A wire network of nine cells at flux 1/3 per square

1 2 3 ·
4 5 5 6
7 7 8 9

Equal digits mark the unit squares of one cell, and thin wires follow the cells' outlines. With f = 1/3 flux quanta per square, bound the lowest eigenvalue λ of (−i d/ds − a)², where a is the vector potential along a wire and junctions are Kirchhoff. In a superconductor, λ sets the Little–Parks shift of Tc.

Bounds are rounded outwards (lower ones down, upper ones up). Percentages come from the printed bounds.

From the picture's lower left corner, the junctions are at A(1, 3), B(2, 3), C(0, 2), D(1, 2), E(2, 2), F(3, 2), G(0, 1), H(1, 1), I(2, 1), J(3, 1), K(4, 1), L(2, 0), M(3, 0). A ring of length P whose flux is δ from an integer costs at least (2πδ/P)². Share out each wire's kinetic energy among rings:

cells enclosed | wires | P | flux | level | share | share×level ≥
1 | AC AD CD | 4 | 1/3 | π²/36 | 1/3 | 0.0913
2 | AB AD BE DE | 4 | 1/3 | π²/36 | 1/3 | 0.0913
3 | BE BF EF | 4 | 1/3 | π²/36 | 1/3 | 0.0913
4 | CD CG DH GH | 4 | 1/3 | π²/36 | 1/3 | 0.0913
5 | DE DH EF FJ HI IJ | 6 | 2/3 | π²/81 | 1/6 | 0.0203
6 | FJ FK JK | 4 | 1/3 | π²/36 | 1/3 | 0.0913
7 | GH GL HI IL | 6 | 2/3 | π²/81 | 2/3 | 0.0812
8 | IJ IL JM LM | 4 | 1/3 | π²/36 | 1/3 | 0.0913
9 | JK JM KM | 4 | 1/3 | π²/36 | 1/3 | 0.0913
4, 7, 8 | CD CG DH GL HI IJ JM LM | 10 | 4/3 | π²/225 | 1/6 | 0.0073
1, 2, 3, 4, 5, 6, 7, 8, 9 | AB AC BF CG FK GL KM LM | 14 | 11/3 | π²/441 | 1/6 | 0.0037

No wire's shares may exceed 1 in all, and each wire collects share×level from every ring through it. The phase θ is for later.

wire | cells beside it | ℓ | θ = 2πf∫x dy | share used | cost per probability
AB | 2 | 1 | 0 | 1/2 | 0.0913 + 0.0037 = 0.0950
AC | 1 | 2 | 0 | 1/2 | 0.0913 + 0.0037 = 0.0950
AD | 1, 2 | 1 | −2π/3 | 2/3 | 0.0913 + 0.0913 = 0.1826
BE | 2, 3 | 1 | −4π/3 | 2/3 | 0.0913 + 0.0913 = 0.1826
BF | 3 | 2 | −2π | 1/2 | 0.0913 + 0.0037 = 0.0950
CD | 1, 4 | 1 | 0 | 5/6 | 0.0913 + 0.0913 + 0.0073 = 0.1899
CG | 4 | 1 | 0 | 2/3 | 0.0913 + 0.0073 + 0.0037 = 0.1023
DE | 2, 5 | 1 | 0 | 1/2 | 0.0913 + 0.0203 = 0.1116
DH | 4, 5 | 1 | −2π/3 | 2/3 | 0.0913 + 0.0203 + 0.0073 = 0.1189
EF | 3, 5 | 1 | 0 | 1/2 | 0.0913 + 0.0203 = 0.1116
FJ | 5, 6 | 1 | −2π | 1/2 | 0.0203 + 0.0913 = 0.1116
FK | 6 | 2 | −8π/3 | 1/2 | 0.0913 + 0.0037 = 0.0950
GH | 4, 7 | 1 | 0 | 1 | 0.0913 + 0.0812 = 0.1725
GL | 7 | 3 | 0 | 1 | 0.0812 + 0.0073 + 0.0037 = 0.0922
HI | 5, 7 | 1 | 0 | 1 | 0.0203 + 0.0812 + 0.0073 = 0.1088
IJ | 5, 8 | 1 | 0 | 2/3 | 0.0203 + 0.0913 + 0.0073 = 0.1189
IL | 7, 8 | 1 | −4π/3 | 1 | 0.0812 + 0.0913 = 0.1725
JK | 6, 9 | 1 | 0 | 2/3 | 0.0913 + 0.0913 = 0.1826
JM | 8, 9 | 1 | −2π | 5/6 | 0.0913 + 0.0913 + 0.0073 = 0.1899
KM | 9 | 2 | −8π/3 | 1/2 | 0.0913 + 0.0037 = 0.0950
LM | 8 | 1 | 0 | 2/3 | 0.0913 + 0.0073 + 0.0037 = 0.1023

The cheapest wire bounds the whole, so λ ≥ 0.0922, set by GL. From above, London's trial state has constant modulus. If its phase winds (0, 1, 0, 0, 1, 0, 1, 0, 0) times around the cells, its loop currents 2πj obey Kirchhoff's equations, with lengths as resistances and winding − flux as the source:

4j₁ − j₂ − j₄ = −1/3
−j₁ + 4j₂ − j₃ − j₅ = 1 − 1/3
−j₂ + 4j₃ − j₅ = −1/3
−j₁ + 4j₄ − j₅ − j₇ = −1/3
−j₂ − j₃ − j₄ + 6j₅ − j₆ − j₇ − j₈ = 1 − 2/3
−j₅ + 4j₆ − j₉ = −1/3
−j₄ − j₅ + 6j₇ − j₈ = 1 − 2/3
−j₅ − j₇ + 4j₈ − j₉ = −1/3
−j₆ − j₈ + 4j₉ = −1/3

Thus j ≈ (−0.06818, 0.14678, −0.03959, −0.08615, 0.02821, −0.11047, 0.02868, −0.10330, −0.13678), and Σj×(right side) ≈ 0.2983. Times 4π², over the total length 27, this gives λ ≤ 0.4362. The windings (1, 0, 0, 0, 1, 0, 1, 0, 0) give the next-lowest value, 0.4381.

Solving on each wire gives an exact count. The levels below k² number Σ⌊kℓ/π⌋ plus the negative pivots of the Hermitian matrix with diagonal Σ cot kℓ and off-diagonals −Σexp(iθ)/sin kℓ.

Here every kℓ is below π, so only the pivots count.

k | pivots, A to M | count
0.5435 | 3.84, 2.86, 3.39, 4.47, 3.10, 3.06, 1.92, 2.61, 3.53, 4.27, 1.58, 1.16, 0.0023 | 0
0.5436 | 3.83, 2.86, 3.39, 4.47, 3.10, 3.06, 1.92, 2.61, 3.53, 4.26, 1.58, 1.16, −0.0028 | 1

The count gives 0.29539 ≤ λ ≤ 0.29551. The rings reach 31% of that upper bound, and London's exceeds it by 48%.

The three methods at this and other fields:

flux f | rings' bound, best shares | λ | London's bound | windings
1/20 | 0.0226 | 0.0348 to 0.0349 | 0.0354 | (0, 0, 0, 0, 0, 0, 0, 0, 0)
1/10 | 0.0532 | 0.120 to 0.121 | 0.142 | (0, 0, 0, 0, 0, 0, 0, 0, 0)
1/5 | 0.112 | 0.227 to 0.228 | 0.244 | (0, 0, 0, 0, 1, 0, 0, 0, 0)
3/10 | 0.126 | 0.300 to 0.301 | 0.380 | (0, 0, 0, 0, 1, 0, 1, 0, 0)
1/3 | 0.0978 | 0.29539 to 0.29551 | 0.437 | (0, 1, 0, 0, 1, 0, 1, 0, 0)
2/5 | 0.0631 | 0.283 to 0.284 | 0.456 | (0, 1, 0, 0, 1, 0, 1, 0, 1)
1/2 | 0.154 | 0.275 to 0.276 | 0.486 | (0, 1, 0, 1, 1, 0, 1, 0, 1)